Effective mass along ∇x from the ground state's density, in a simple cubic lattice with space group Pm3̄m

In the infinite continuum, H = −∇² + (∇²√ρ)/√ρ has ground state √ρ, where

ρ = 1 + 0.15 C₁ + 0.2 C₂
C₁ = cos x + cos y + cos z
C₂ = cos 2x cos y cos z + cyclic

For small k along ∇x the lowest band is φ|k|². Bound φ = m/m*, which is also a mean-field condensate's superfluid fraction at this density. “+ cyclic” adds the two images, under x → y → z → x, of all the terms before it in its sum.

Bounds are rounded outwards (lower ones down, upper ones up). Percentages come from the printed numbers.

For periodic u, the state √ρ exp(iκ(x + u)) has energy κ²J, where J = ⟨ρ|∇(x + u)|²⟩ is a mean over the cell. The best u is exact to order κ², so φ = min J. Subdivision and a term-by-term estimate prove 0.46 ≤ ρ ≤ 2.05, so φ ≥ 0.46. By Cauchy–Schwarz, any conserved current also gives a lower bound. A uniform one gives φ ≥ 1/⟨1/ρ⟩ ≥ 0.94, and straight streamlines (Leggett) the mean of each line's harmonic mean, φ ≥ 0.97. At fixed x, ρ averages to 1 + 0.15 cos x, so the best u(x) gives the harmonic mean of that, φ ≤ 0.989.

Any u has a residual r = ∇·ρ∇(x + u), and correcting it would lower J by exactly ⟨r (−∇·ρ∇)⁻¹ r⟩. Replacing ρ there by its extremes puts the minimum between J − R/0.46 and J − R/2.05, where R = ⟨r (−∇²)⁻¹ r⟩. These 26 waves are needed, with −∇²f = tf:

wave | t | mean square
f₁ = sin x | 1 | 1/2
f₂ = sin 2x cos y cos z | 6 | 1/8
f₃ = sin x cos 2y cos z + sin x cos y cos 2z | 6 | 1/4
f₄ = sin x cos y + sin x cos z | 2 | 1/2
f₅ = sin x cos y cos z | 3 | 1/8
f₆ = sin 2x | 4 | 1/2
f₇ = sin 2x cos y + sin 2x cos z | 5 | 1/2
f₈ = sin x cos 2y + sin x cos 2z | 5 | 1/2
f₉ = sin 2x cos 2y + sin 2x cos 2z | 8 | 1/2
f₁₀ = sin 2x cos 2y cos z + sin 2x cos y cos 2z | 9 | 1/4
f₁₁ = sin x cos 2y cos 2z | 9 | 1/8
f₁₂ = sin 3x cos y + sin 3x cos z | 10 | 1/2
f₁₃ = sin x cos 3y + sin x cos 3z | 10 | 1/2
f₁₄ = sin 3x cos y cos z | 11 | 1/8
f₁₅ = sin x cos 3y cos z + sin x cos y cos 3z | 11 | 1/4
f₁₆ = sin 3x cos 2y cos z + sin 3x cos y cos 2z | 14 | 1/4
f₁₇ = sin 2x cos 3y cos z + sin 2x cos y cos 3z | 14 | 1/4
f₁₈ = sin x cos 3y cos 2z + sin x cos 2y cos 3z | 14 | 1/4
f₁₉ = sin 4x | 16 | 1/2
f₂₀ = sin 3x cos 3y + sin 3x cos 3z | 18 | 1/2
f₂₁ = sin 4x cos 2y + sin 4x cos 2z | 20 | 1/2
f₂₂ = sin 2x cos 4y + sin 2x cos 4z | 20 | 1/2
f₂₃ = sin 3x cos 3y cos 2z + sin 3x cos 2y cos 3z | 22 | 1/4
f₂₄ = sin 2x cos 3y cos 3z | 22 | 1/8
f₂₅ = sin 4x cos 2y cos 2z | 24 | 1/8
f₂₆ = sin 2x cos 4y cos 2z + sin 2x cos 2y cos 4z | 24 | 1/4

∇x·∇C₁ = −f₁ and ∇x·∇C₂ = −2 f₂ − f₃. So u = 0 has r = −0.15 f₁ − 0.4 f₂ − 0.2 f₃ and R = 0.15²×(1/2)/1 + 0.4²×(1/8)/6 + 0.2²×(1/4)/6 ≈ 0.01625, giving 0.964 ≤ φ ≤ 0.993, which gains nothing from below. Next vary u in f₁, f₂ and f₃.

−∇·(C₁∇f₁) = f₄ + f₆
−∇·(C₂∇f₁) = (1/2) f₅ + f₁₀ + (3/2) f₁₄
−∇·(C₁∇f₂) = 2 f₅ + (5/2) f₇ + (7/2) f₁₀ + 4 f₁₄
−∇·(C₂∇f₂) = (3/8) f₃ + (1/8) f₄ + (5/8) f₁₂ + (5/8) f₁₃ + (7/8) f₁₆ + (7/8) f₁₈ + f₁₉ + (9/8) f₂₀ + (5/4) f₂₁ + (11/8) f₂₃ + (3/2) f₂₅
−∇·(C₁∇f₃) = 4 f₅ + (5/2) f₈ + (7/2) f₁₀ + 7 f₁₁ + 4 f₁₅
−∇·(C₂∇f₃) = (3/4) f₂ − (3/8) f₃ − (1/8) f₄ + (1/2) f₆ + (1/2) f₉ + (5/8) f₁₂ − (5/8) f₁₃ + (7/8) f₁₆ + (7/4) f₁₇ − (7/8) f₁₈ + (9/8) f₂₀ + (5/4) f₂₂ + (11/8) f₂₃ + (11/4) f₂₄ + (3/2) f₂₆

With coefficients c₁, c₂ and c₃, J = 1 + 0.15 c₁ + 0.1 c₂ + 0.1 c₃ + 0.5 c₁² + 0.75 c₂² + 0.0375 c₂c₃ + 1.48125 c₃². Near its minimum, u = −0.15 f₁ − 0.07 f₂ − 0.03 f₃ has J ≈ 0.98384 and
r = 0.0245 f₂ − 0.017 f₃ + 0.0235 f₄ + 0.054 f₅ + 0.0255 f₆ + 0.02625 f₇ + 0.01125 f₈ + 0.003 f₉ + 0.0825 f₁₀ + 0.0315 f₁₁ + 0.0125 f₁₂ + 0.005 f₁₃ + 0.087 f₁₄ + 0.018 f₁₅ + 0.0175 f₁₆ + 0.0105 f₁₇ + 0.007 f₁₈ + 0.014 f₁₉ + 0.0225 f₂₀ + 0.0175 f₂₁ + 0.0075 f₂₂ + 0.0275 f₂₃ + 0.0165 f₂₄ + 0.021 f₂₅ + 0.009 f₂₆.
Then R ≈ 0.000804 (its largest parts being 24% from f₁₀, 17% from f₄ and 15% from f₅), so 0.9820 ≤ φ ≤ 0.9835. The best u has the symmetry of ∇x·∇ρ, and all such waves up to a cutoff give:

symmetrized waves in u | J ≤ | φ ≥ | φ ≤ | width/(1 − φ) | time
8 with t ≤ 6 | 0.98345 | 0.98268 | 0.98328 | 3.5% | 0.9 ms
19 with t ≤ 13 | 0.983141 | 0.983018 | 0.983114 | 0.57% | 0.9 ms
44 with t ≤ 25 | 0.9830794 | 0.9830705 | 0.9830774 | 0.041% | 1 ms
98 with t ≤ 44 | 0.98307510 | 0.98307450 | 0.98307497 | 0.0028% | 6 ms

So 1.01721641 ≤ m*/m ≤ 1.01721691. Second order in ρ − 1 gives 1 − 0.01625, which is provably too high, by about 4.0% of 1 − φ.

Changing the modulation gives:

ρ | second order | certified φ
1 + 0.075 C₁ + 0.1 C₂ | 0.9959 | [0.9958, 0.9959]
1 + 0.2 C₂ | 0.9950 | [0.9950, 0.9951]
1 + 0.15 C₁ | 0.9888 | [0.9885, 0.9886]